The spatial extent of boron trifluoride from density matrices under an energy cap

Boron trifluoride, BF₃, is trigonal planar, in the yz plane with one bond along z. It has B–F = 1.31 Å. Ĥ is the Coulomb Hamiltonian of 6 electrons (26 more are frozen) in 7 orbitals: 1e″⁴ 1a₂′² of Hartree–Fock (RHF) in cc-pVDZ, and the 4 virtual combinations closest to the STO-3G space. Its rounded integrals define a finite-basis problem, not the continuum one. Energies are in mEh, with totals counted from E(RHF) = −323.201 Eh. The Fock levels are 1e″ −682 (100% on F), 1a₂′ −657 (100% on F), 2a₂″ 258 (80% on B), 5a₁′ 492 (68% on B) and 5e′ 707 (69% on B). Percentages are uncertified weights of orbitals on sets of like atoms and, below, of vectors in excitations i → a of the RHF determinant (only the largest are listed).

ψ is the lowest of 136 ¹A₁ states (in C₂v), and A is the spatial extent, Σr² over the 6 active electrons, about the centre of nuclear charge (in a₀²). Operators are projected on these states. Enclose ⟨A⟩ in ψ by semidefinite programs over the 197 elements of the one- and two-electron density matrices, given the electron number N, the spin S and an upper bound U on the energy. Bounds are rounded outwards. Widths are taken from the printed bounds; other table entries, intermediate steps and diagnostics use unrounded values.

The one-electron matrix of A has the rounded eigenvalues 4 (×2), 4.09, 4.54, 7.54 (×2), 7.7. Filling the unrounded ones from either end with 3 pairs gives A₋ = 24.1 ≤ A ≤ A₊ = 45.6. Shell by shell, RHF gives 4×7.536 (1e″) + 2×7.704 (1a₂′) ≈ 45.55. Every state has ⟨O†O⟩ ≥ 0 for O ~ aa (D), a†a† (Q) and a†a (G), and ⟨O†O + OO†⟩ ≥ 0 for aaa (T1) and a†aa (T2). For O ~ a†a that keep its spin and spatial symmetry, the eigenstate ψ also obeys 3 Brillouin equations ⟨[Ĥ, O]⟩ = 0 (B) and, being the lowest, stability, ⟨[O†, [Ĥ, O]]⟩ ≥ 0 (St). So ⟨A⟩ lies between the extremes of A over all density matrices that pass these tests and have ⟨Ĥ⟩ ≤ U; no gap is needed. With U = −6.41, from full CI, verified dual solutions give these intervals, whose widths are in units of 0.0247, the distance from RHF's 45.5511 to the uncertified true 45.5264:
conditions | largest block | seconds | energy ≥ | ⟨A⟩ | width
D and occupations ≤ 2 | 10 | 0.052 | −725 | [38.9, 45.6] | 270
DQ | 10 | 0.070 | −18 | [45.34, 45.55] | 8.5
DQG | 13 | 0.13 | −7.12 | [45.502, 45.539] | 1.5
DQG + B | 13 | 0.13 | −7.12 | [45.502, 45.539] | 1.5
DQG + T1 + T2 | 86 | 1.9 | −6.424 | [45.5239, 45.5285] | 0.19
DQG + T1 + T2 + B | 86 | 1.9 | −6.424 | [45.5239, 45.5285] | 0.19

B removes under 3% of the DQG width. It cannot raise the energy bound, since the relaxed set is closed under orbital rotations. T1 and T2 take the distance from that bound to U from 0.71 to 0.014, for which a square-root law predicts a width of 0.037×√(0.014/0.71) ≈ 0.0052; it is 0.0046. Keeping occupations between 0 and 2, DQG + B gives [45.474, 45.542] without D, [45.479, 45.541] without Q and [45.34, 45.55] without G.

On states of this N and S, with the squares O†O sorted by O's spin, the DQG certificates read, with rounded multipliers, A − 45.502 ⪰ 0.0170(U − Ĥ) + squares, whose mean in ψ includes 32% from singlet G, 26% from singlet D and 20% from singlet Q; and 45.539 − A ⪰ 0.00851(U − Ĥ) + squares, whose mean in ψ includes 46% from singlet G, 17% from triplet G and 13% from triplet D. DQG's extreme one-electron density matrices (uncertified) differ most in:
element | of A | at the minimum | in ψ | at the maximum
2a₂″ | 4.09 | 0.0088 | 0.0047 | 0.0021
1e″ (one orbital) | 7.54 | 1.9951 | 1.9974 | 1.9987
1a₂′ | 7.7 | 1.9958 | 1.9980 | 1.9989
5e′ (one orbital) | 4 | 0.0020 | 0.0011 | 0.0006
The minimum has a violated doublet T2 condition, led by a†(1e″) a(1e″) a(2a₂″). The maximum has a violated doublet T2 condition, led by a†(1e″) a(1e″) a(2a₂″).

Looser caps give these intervals, beside the extremes over genuine states under the same cap:
cap U | all ¹A₁ states (uncertified) | DQG | DQG + B | DQG + B + St
none | – | [24.1, 45.6] | [24.1, 45.6] | [28.3, 45.6]
0 (RHF) | [45.45, 45.55] | [45.43, 45.56] | [45.43, 45.56] | [45.43, 45.56]
−6.3 (CISD) | [45.519, 45.533] | [45.500, 45.540] | [45.500, 45.540] | [45.500, 45.540]
−6.41 (full CI) | [45.5247, 45.5280] | [45.502, 45.539] | [45.502, 45.539] | [45.502, 45.539]

With no cap, B and St leave 80% of DQG's interval, and B alone 100%. The RHF value, 45.55114, is first excluded by DQ, and DQG + T1 + T2 proves that correlation in this space lowers ⟨A⟩ by 0.0226 to 0.0273 a₀².